One proton and three neutrons in the 0f7/2 shell with a hexadecapole force: bounds on the lowest I = 5, T = 1 level

One proton and three neutrons occupy one j = 7/2 orbit, a finite basis of 16 states. In MeV,
H = −n₀ − 0.37 n₁ + 0.33 n₂ + 0.44 n₃ − 0.11 n₄ − 0.45 n₅ + 0.33 n₆ − 0.07 n₇,
where n_J counts the pairs of angular momentum J = 0, …, 7 (isospin 1 for even J, 0 for odd). The pair energies are those of a pure hexadecapole–hexadecapole attraction, rounded. Bound E, the lowest of the five levels with total spin I = 5 and isospin T = 1.

Bounds are rounded outwards (lower ones down, upper ones up). Gaps and percentages come from the printed numbers.

⟨H⟩ depends only on the mean n_J ≥ 0, so minimizing it under any conditions that every state obeys bounds E from below. There are 4·3/2 = 6 pairs, so E ≥ 6·(−1) = −6. Written as a sum over pairs, T² fixes Y = n₀ + n₂ + n₄ + n₆ at T(T + 1)/2 + 3·4·2/8 = 4. Likewise I² fixes X = 2 n₁ + 6 n₂ + 12 n₃ + 20 n₄ + 30 n₅ + 42 n₆ + 56 n₇ at I(I + 1) + 4·2·j(j + 1) = 30 + 126 = 156. These sum rules give −2.747, at n₀ = 62/21, n₆ = 22/21 and n₇ = 2.

The square of the rank-k multipole operator (k = 2, …, 7) can't be negative. Recoupled into pairs, it is G_k = 4 + 2 Σ R_k(J) n_J ≥ 0, with R_k(J) = −8(−1)^J{7/2 7/2 J; 7/2 7/2 k} (a 6j symbol). The isovector one (k ≥ 1) is G′_k = 12 + 2 (Σ_(J even) − 3 Σ_(J odd)) R_k(J) n_J ≥ 0. The SO(5) quasi-spin Casimir gives n₀ = [(4 − v)(18 − v)/4 + t(t + 1) − 2]/8 at seniority v and reduced isospin t. State counting allows (v, t) = (2, 0) and (4, 1), with n₀ = 3/4 and 0, so n₀ ≤ 3/4.

Of these 14 inequalities the minimum violates five. Each step imposes the violated one that raises the bound most. Only the closest runners-up are named.
1. Imposing n₀ ≤ 3/4 gives E ≥ −1.555, at n₀ = 3/4, n₄ = 13/4, n₅ = 21/26 and n₇ = 31/26. In its place, G₇ (which was −1.9) would give −2.208, G₅ (which was −2.1) would give −2.224 and G₃ (which was −2.1) would give −2.520.
Now all 14 hold. The linear program's multipliers give a certificate, in which no term after the first is negative in this sector. Using Σ n_J = 6,
H = −8083/5200 + (159/325) n₁ + (419/650) n₂ + (1499/1300) n₃ + (77/650) n₆ + (777/1300) (3/4 − n₀) + (158/325) (Y − 4) + (19/1300) (X − 156) ≥ −8083/5200.
Leaving out one group at a time, the linear program falls to −2.069 without seniority, and can spare the G′_k, the even-rank G_k or the odd-rank G_k.

Trial states in this sector bound E from above. One of greatest G₂, with n_J ≈ 0.45, 0.51, 1.03, 0.05, 1.19, 0.46, 1.33, 0.98, gives E ≤ −0.241. The best I = 5, T = 1 vector in 22 determinants (20 ms), with n_J ≈ 0.53, 0.11, 0.63, 0.10, 1.70, 1.20, 1.14, 0.58, gives E ≤ −0.714. The best vector's excess of 0.841 MeV over −1.555 comes from the certificate's terms (multiplier times value in the unrounded state), led by (419/650)·0.628 for n₂ (48%), (77/650)·1.14 for n₆ (16%), (777/1300)·0.221 for (3/4 − n₀) (16%), (1499/1300)·0.0978 for n₃ (13%) and (159/325)·0.113 for n₁ (7%).

For O of the form a†a†a† (T1) or a†a†a (T2), the three-body terms of O†O + OO† ≥ 0 cancel, which leaves 37 matrix conditions on the n_J, of size ≤ 8. Step 1 violates five, above all T2 at rank 11/2 and isospin 1/2. That one implies −77 n₀ + 45 n₁ + 147 n₂ + 43 n₃ − 35 n₄ + 82 n₅ + 26 n₆ + 45 n₇ ≥ 0, where step 1 has −52, and this cut alone gives −1.489. With all 37, a minimum (uncertified) has n_J ≈ 0.75, 0.00, 0.00, 0.00, 2.50, 1.44, 0.75, 0.56.
conditions | E ≥ | gap | time
sum rules | −2.747 | 193% | <1 ms
linear program | −1.555 | 80% | 2 ms
+ T1 | −1.555 | 80% | 30 ms
+ T2 | −1.466 | 71% | 60 ms
Gaps to the upper bound are shares of the 1.054 MeV of binding below 0.340, the mean energy of all T = 1 states. So −1.466 ≤ E ≤ −0.714 MeV, with the lower bound from the T2 row, whose own certificate isn't printed.

Nearby spins have these numbers of levels, two lower bounds and upper bound.
I | levels | linear program | + T1, T2 | E ≤
1 | 3 | −1.964 | −1.775 | −0.920
2 | 3 | −2.055 | −1.901 | −1.131
3 | 5 | −1.818 | −1.675 | −0.548
4 | 4 | −1.850 | −1.740 | −1.024
5 | 5 | −1.555 | −1.466 | −0.714
6 | 4 | −1.480 | −1.411 | −0.854
7 | 4 | −1.129 | −1.051 | −0.613
8 | 2 | −0.460 | −0.389 | −0.090
The lowest T = 1 level lies at or below −1.131. Run on all 11 possible spins, listed or not, the linear program leaves I ≤ 6 for it, the least bound among the rest being −1.129 at I = 7. Adding T1 and T2 excludes no more.